Two strictly correlated electrons in a dome-shaped cloud with a power-law core

In continuous three-dimensional space, two electrons have a density ρ that is the sum of a part ∝ (1 + r²/4)⁻⁴, holding 0.25, and a part ∝ (1 − r²/16)^(3/2) for r < 4, holding 1.75. Pairs at distance d repel with w = exp(−d/5)/d. V is the least mean repulsion of any plan, a joint distribution of the two positions with density ρ.

Bounds on the repulsion are rounded outwards (lower ones down, upper ones up). Gaps come from the printed numbers.

The distance is at most r₁ + r₂, with equality on opposite sides of the centre. Its mean is therefore at most ∫rρ ≈ 0.25·1.698 + 1.75·2.328 ≈ 4.499, and as w is falling and convex, V ≥ w(∫rρ) ≥ 0.0903. Convexity also makes it best to match small radii with large ones, since swapping partners brings two distances closer together whenever one pair has both larger radii. With N(r) the mean number within r, the optimal plan has N(r₁) = t and N(r₂) = 2 − t, for t uniform in (0, 1). The two radii meet at r = 2.29.

To bound its energy, cut t into K equal slices. Since w is convex, a pair's mean repulsion in a slice is at least w at its mean distance (Jensen), and at most the chord of w there, drawn across all distances that the positions' ranges allow (w at the least, if they are unbounded). For K = 5, with the chords from unrounded radii:
t | inner radius | outer radius | mean distance | repulsion ≥ | ≤
0 to 0.2 | 0 to 1.12 | 3.30 to ∞ | 0.810 + 3.59 | 0.0942 | 0.1570
0.2 to 0.4 | 1.12 to 1.50 | 3.00 to 3.30 | 1.318 + 3.139 | 0.0920 | 0.0933
0.4 to 0.6 | 1.50 to 1.79 | 2.75 to 3.00 | 1.647 + 2.869 | 0.0897 | 0.0905
0.6 to 0.8 | 1.79 to 2.05 | 2.51 to 2.75 | 1.92 + 2.63 | 0.0884 | 0.0891
0.8 to 1 | 2.05 to 2.29 | 2.29 to 2.51 | 2.168 + 2.400 | 0.0878 | 0.0884

Averaging over the slices, with the last upper bound standing for V in gap/V:
K | V ≥ | V ≤ | gap/V | time
1 | 0.0903 | 0.2771 | 206% | <0.01 s
2 | 0.0904 | 0.1443 | 59% | <0.01 s
5 | 0.09042 | 0.10366 | 15% | 0.02 s
20 | 0.09044 | 0.09260 | 2.4% | 0.07 s
100 | 0.09052 | 0.09104 | 0.57% | 0.3 s
500 | 0.090583 | 0.090641 | 0.064% | 1 s

The dual certificate is the Kantorovich potential u, with u′(r) = w′(r + f), where f is the partner's radius, and u(∞) = 0. Then u(r₁) + u(r₂) − w(d) is greatest on the plan, where it equals 0.2512, so V = ∫ρu − 0.2512. Uncertified values:
r | N(r) | f | w(r + f) | u(r) | u(f)
0.37 | 0.010 | 3.935 | 0.0982 | 0.2449 | 0.1045
0.66 | 0.050 | 3.651 | 0.0979 | 0.2325 | 0.1167
1 | 0.150 | 3.39 | 0.0947 | 0.2184 | 0.1275
1.3 | 0.288 | 3.154 | 0.0921 | 0.2065 | 0.1369
1.6 | 0.467 | 2.91 | 0.0900 | 0.1949 | 0.1463
1.8 | 0.607 | 2.739 | 0.0889 | 0.1874 | 0.1527
2 | 0.761 | 2.56 | 0.0881 | 0.1800 | 0.1594
2.2 | 0.927 | 2.369 | 0.0878 | 0.1726 | 0.1664
2.3 | 1.013 | 2.27 | 0.0877 | 0.1689 | 0.1700
2.6 | 1.274 | 1.955 | 0.0883 | 0.1579 | 0.1816
3 | 1.603 | 1.49 | 0.0907 | 0.1428 | 0.1991
3.4 | 1.855 | 0.985 | 0.0949 | 0.1271 | 0.2190